Barta bounds for the odd (0,0) level of charges 3 and 2 in a plane at R = 1

An electron in ℝ² has H = −½Δ − 3/r_A − 2/r_B in atomic units, with A and B fixed 1 apart. With ξ = r_A+r_B and η = r_B−r_A, the odd (0,0) state is y f(ξ)g(η), y being the coordinate across the axis, where f has no node and g has no node. We enclose its energy E without any integral.

Bounds are rounded outwards (lower ones down, upper ones up). Gaps come from the printed bounds.

The atomic ψ = y exp(−2r_A) has Hψ/ψ = −2 − 2/r_B, which has no floor. With both cusps, y exp(−2r_A − (4/3)r_B) has Hψ/ψ = −26/9 − (8/3)cos θ, where AB subtends θ at the electron, so −50/9 ≤ E ≤ −2/9.

For E = −2p², 2r_Ar_B(H−E) acts on fg as the sum of
X = −(ξ²−1)∂² − 3ξ∂ + p²(ξ²−1) − 5ξ and Y = −(1−η²)∂² + 3η∂ + p²(1−η²) − η.
X's lowest eigenvalue α and Y's lowest β grow with p and cancel at this level, so α + β ≥ 0 at some p proves E ≥ −2p². By Barta's inequality they lie within the ranges of Xf/f and Yg/g for positive trial functions.

From below, take p = 1.41, t = (ξ−1)/(ξ+1) in [0,1), and f = (ξ+1)^(0.28) e^(−1.41ξ)h(t). Then Xf/f has the term (2.82×1.78 − 5)ξ ≥ 0.0196, and the rest is −1.210 − 0.218t − [t(1−t)²h″ + (1.5 − 7.08t − 0.06t²)h′]/h. Put h = exp(∫v dt) with v = 0.03. That makes the rest
−1.255 − 0.007t + 0.004t² − 0.0009t³,
which runs from −1.255 at t = 0 to −1.259 at 1. Adding the ξ term's 0.0196, α ≥ −1.24.
Put g = exp(∫v dη) with v = 0.39 + 0.48η. Then Yg/g = 1.988 − η − 1.988η² − (1−η²)(0.632 + 0.374η + 0.230η²) + 3η(0.39 + 0.48η)
= 1.356 − 0.204η − 0.146η² + 0.374η³ + 0.230η⁴,
whose turning and end values are 1.270 at η = −1, 1.397 at −0.36, 1.278 at 0.47 and 1.610 at 1. So β ≥ 1.27, α + β ≥ 0.03, and E ≥ −2(1.41)² ≥ −3.977. Here and below, coefficients are shown rounded, but each step and value uses the exact ones.

From above, take p = 1.37, and f = (ξ+1)^(0.32) e^(−1.37ξ)h(t). Then Xf/f has the term (2.74×1.82 − 5)ξ ≤ −0.0132, and the rest is −1.357 − 0.262t − [t(1−t)²h″ + (1.5 − 6.84t − 0.14t²)h′]/h. Put h = exp(∫v dt) with v = 0.04. That makes the rest
−1.417 + 0.01t + 0.009t² − 0.002t³,
which runs from −1.417 at t = 0 to −1.400 at 1. Adding the ξ term's −0.0132, α ≤ −1.41.
Put g = exp(∫v dη) with v = 0.42 + 0.36η. Then Yg/g = 1.877 − η − 1.877η² − (1−η²)(0.536 + 0.302η + 0.130η²) + 3η(0.42 + 0.36η)
= 1.341 − 0.042η − 0.390η² + 0.302η³ + 0.130η⁴,
whose turning and end values are 0.820 at η = −1, 1.342 at −0.05, 1.254 at 0.67 and 1.340 at 1. So β ≤ 1.35, α + β ≤ −0.06, and E ≤ −2(1.37)² ≤ −3.75.

At p = 1.41, α's floor −1.24 becomes −1.41 without the coefficient 0.03. At p = 1.41, β's floor 1.27 becomes 0.44 without the coefficient 0.39 and −0.17 without the coefficient 0.48. Without (ξ+1)^(0.28), Xf/f would fall like −0.77ξ and give no bound.

Tuning p and the polynomials in the two exponents, of the listed degrees in t and η, gives these bounds on E. It starts from a fit to the finite-difference results below. The slack is how far the floors lie under α and β at the true p.
degrees | lower | upper | gap/(−E) | slack under α, β | time
0, 0 | −7.27 | −3.30 | 102% | 0.2, 2 | 2 ms
0, 1 | −5.56 | −3.58 | 51% | 0.2, 1 | 30 ms
1, 2 | −3.94 | −3.82 | 3.1% | 7×10⁻⁵, 0.07 | 70 ms
1, 3 | −3.885 | −3.868 | 0.44% | 7×10⁻⁵, 0.007 | 60 ms
2, 4 | −3.8821 | −3.8763 | 0.15% | 8×10⁻⁶, 0.004 | 60 ms
3, 6 | −3.87937 | −3.87913 | 0.0062% | <10⁻⁶, 0.0002 | 70 ms
4, 8 | −3.8792495 | −3.8792423 | 0.00019% | <10⁻⁶, 4×10⁻⁶ | 0.1 s

Finite differences, uncertified, give E ≈ −3.87925 and α = −β ≈ −1.315. At degree 2, the best Yg/g touches its floor at −1.00 (weight 0.15) and 0.48 (weight 0.85), the weights being the Lagrange multipliers of the search for the highest floor. As a distribution these have ⟨η⟩ = 0.26 and ⟨η²⟩ = 0.35, against the true 0.21 and 0.30.